An electron outside a neutral metal sphere

The sphere has radius a = 7 and charge 0, and the electron has ℓ = 0. At height z, with the centrifugal term included, v = 0.25/z − 0.25/(z + 14) − 3.5/(z + 7)². In atomic units H = −½ d²/dz² + V on the continuum z > 0, with a hard wall at 0 and V = −v. Enclose E, the lowest level.

Bounds are rounded outwards (lower ones down, upper ones up). Gaps and percentages come from the printed numbers.

Near 0, v ≈ 0.25/z − 5/56, and far out v ≈ 171.5/(z + 7)⁴.

The positive function ψ = z (z + 5.3)^(−1.272) exp(−0.02z) has
  Hψ/ψ = V − 0.0002 + 0.26/z − 0.26544/(z + 5.3) − 1.444992/(z + 5.3)².
Interval arithmetic shows that this exceeds −0.00031 everywhere, so by Barta's theorem E does too.
Some values, each from the unrounded v:
z | z·v | V | Hψ/ψ
0.9 | 0.184 | −0.205 | 0.00337
3 | 0.101 | −0.0336 | −1.17e-4
7 | 0.0417 | −0.00595 | −1.41e-4
10 | 0.0247 | −0.00247 | −1.94e-4
20 | 0.00692 | −3.46e-4 | −2.95e-4
30 | 0.00285 | −9.49e-5 | −3.07e-4
40 | 0.00144 | −3.59e-5 | −3.00e-4
70 | 3.44e-4 | −4.92e-6 | −2.71e-4
100 | 1.31e-4 | −1.31e-6 | −2.52e-4

Temple's E ≥ ⟨H⟩ − variance/(ρ − ⟨H⟩) needs a floor ρ under all but one level. Counting nodes in a staircase below V gives ρ = −0.000084.

Lehmann's and Ritz's bounds from z (1 + (α − 0.25)z)exp(−αz), with a geometric sequence of α chosen afresh in each row. The moments (uncertified) are Ritz's, and the variance is that of the mixture with the highest Temple bound. Gaps are relative to the binding at the best upper bound.
functions | first α | ratio | ⟨z⟩ | ⟨v⟩ | variance | lower | upper | gap/binding | seconds, given the α
1 | 0.004 | – | 627 | 1.74e-8 | – | no bound | 0.0000027 | – | 0.1
2 | 0.004 | 1.2 | 804 | 2.48e-9 | – | no bound | 0.0000019 | – | 0.01
3 | 0.11 | 2 | 19.2 | 0.00463 | 9.9e-7 | −0.024 | 0.000 | 100 | 0.02
5 | 0.08 | 1.5 | 23.9 | 0.00396 | 4.3e-8 | −0.00056 | −0.00021 | 1.5 | 0.02
8 | 0.05 | 1.5 | 27.9 | 0.00362 | 1.7e-9 | −0.000244 | −0.000233 | 0.047 | 0.03
12 | 0.04 | 1.3 | 28.8 | 0.00358 | 1.2e-11 | −0.000234810 | −0.000234735 | 3.2e-4 | 0.05
17 | 0.03 | 1.3 | 28.8 | 0.00358 | 3.9e-14 | −0.00023474219 | −0.00023474198 | 8.9e-7 | 0.06

So −0.00023474219 ≤ E ≤ −0.00023474198. Half of the variance comes from z < 12 with three functions, and from z < 230 with 17. Relative to the binding energy, the earlier lower bound falls short of the best upper one by 32% (Barta). The state is bound by about 6.39 meV, 1.5 nm above the wall on average.